Free energy of a sixteen-vertex model on the square lattice

Each edge of the infinite square lattice is empty (0) or carries a bond (1). A vertex has Boltzmann weight 2 with no bond or two bonds at a right angle; 1 with three bonds; and is otherwise forbidden. Bound κ = lim Z^(1/N), where Z sums these weights on a rectangle of N vertices, with the outgoing edges free. The free energy per vertex is −kT ln κ.

Bounds are rounded outwards (lower ones down, upper ones up), and the gaps between them come from the printed numbers.

Let λₙ and μₙ be the growth factors of Z per row on an open strip and on a cylinder, with rows of n vertices. Building Z column by column instead uses a matrix S that is symmetric, because the weights are mirror symmetric. Rayleigh's principle for S, with half of a strip as trial vector, gives κ^(n−m) ≥ λₙ/λₘ for even m < n, and tr Sⁿ gives κⁿ ≤ μₙ for even n (Calkin–Wilf).

Each growth factor is the top eigenvalue of a transfer matrix T, in which a row stands for the n edges that lead to the next. Rows equivalent under spatial symmetry form one class. Entry (i, j) sums the weights of all rows of class j that can follow one of class i. Rows that are forbidden, or that nothing can follow, are left out.

With no vertices a row is one free edge, so λ₀ = 2.
Strip of 1, on 0, 1: T = [2 5; 5 2], so λ₁ = 7.
Strip of 2, on 00, 01, 11: T = [4 8 13; 4 15 5; 13 10 2] has the characteristic factor x³ − 21x² − 153x + 1639, so λ₂ ≈ 24.514.
Cylinder of 2, joined both ways round, on 00, 01, 11: T = [4 0 9; 0 9 4; 9 8 2] has the characteristic factor x³ − 15x² − 51x + 785, so μ₂ ≈ 14.883.
Strip of 3, on 000, 001, 010, 011, 101, 111: T = [8 16 0 24 8 33; 8 12 12 37 4 13; 0 24 0 12 33 12; 12 37 6 14 13 5; 8 8 33 26 2 5; 33 26 12 10 5 2] maps (2, 2, 2, 2, 2, 2) to (178, 172, 162, 174, 164, 176), so 162/2 ≤ λ₃ ≤ 178/2. Numerically, λ₃ ≈ 85.859.
Cylinder of 3, on 000, 001, 011, 111: T = [8 0 24 13; 0 16 21 4; 8 21 10 1; 13 12 3 0] maps (22, 21, 21, 15) to (875, 837, 842, 601), so 875/22 ≤ μ₃ ≤ 842/21. Numerically, μ₃ ≈ 39.953.
Strip of 4, on 0000, 0001, 0010, 0011, 0101, 0110, 0111, 1001, 1011, 1111: T = [16 32 0 48 0 16 56 16 48 85; 16 24 24 32 24 28 97 8 20 33; 0 24 16 40 28 8 22 24 97 32; 24 32 40 89 24 8 36 8 37 13; 0 24 28 24 85 14 38 12 39 12; 16 56 16 16 28 4 8 85 64 13; 28 97 22 36 38 4 15 33 25 5; 16 16 48 16 24 85 66 4 8 13; 24 20 97 37 39 32 25 4 15 5; 85 66 64 26 24 13 10 13 10 2], so λ₄ ≈ 300.73.
Cylinder of 4, on 0000, 0001, 0011, 0101, 0111, 1111: T = [16 0 64 0 32 49; 0 32 32 8 57 20; 16 32 53 8 40 9; 0 16 16 49 44 8; 8 57 40 22 26 4; 49 80 36 16 16 2] maps (23, 20, 21, 16, 20, 26) to (3626, 3100, 3283, 2528, 3140, 4111), so 3100/20 ≤ μ₄ ≤ 4111/26. Numerically, μ₄ ≈ 156.59.

Each eigenvalue lies between a Rayleigh quotient and the largest ratio (Tv)ᵢ/vᵢ of a positive vector (Collatz–Wielandt), and what follows uses those enclosures unrounded, or the exact values. The table skips some odd n, takes the best m, and gives the least gap so far in ln κ over the estimated entropy, Δ ≈ 0.757 per vertex.
n | m | κ ≥ | κ ≤ | gap/Δ | time
1 | 0 | 3.5000 | – | – | <0.01 s
2 | 0 | 3.5009 | 3.8579 | 13% | <0.01 s
3 | 2 | 3.5024 | – | 13% | <0.01 s
4 | 2 | 3.5025 | 3.5375 | 1.3% | <0.01 s
5 | 4 | 3.5026 | – | 1.3% | <0.01 s
6 | 4 | 3.5026 | 3.5072 | 0.17% | <0.01 s
8 | 6 | 3.50267 | 3.50333 | 0.025% | <0.01 s
10 | 8 | 3.50267 | 3.50279 | 0.0045% | <0.01 s
12 | 10 | 3.502672 | 3.502692 | 0.00075% | 0.03 s
14 | 12 | 3.5026725 | 3.5026761 | 0.00014% | 0.1 s
16 | 14 | 3.50267259 | 3.50267328 | 2.6×10⁻⁵% | 0.6 s

Parity matters here: μ₃^(1/3) = 3.419 is below κ.

Altogether 1.25352627 ≤ ln κ ≤ 1.25352648. With all weights raised to the powers 1 ∓ 0.001, μ₁₆ gives κ ≤ 3.50093347 and κ ≤ 3.50441442. As ln κ is convex in that power, chords to κ ≥ 3.50267259 bound its slope, the mean log weight per vertex: 0.49663 ≤ ⟨ln w⟩ ≤ 0.49717. So the entropy has 0.75635 ≤ ln κ − ⟨ln w⟩ ≤ 0.75690.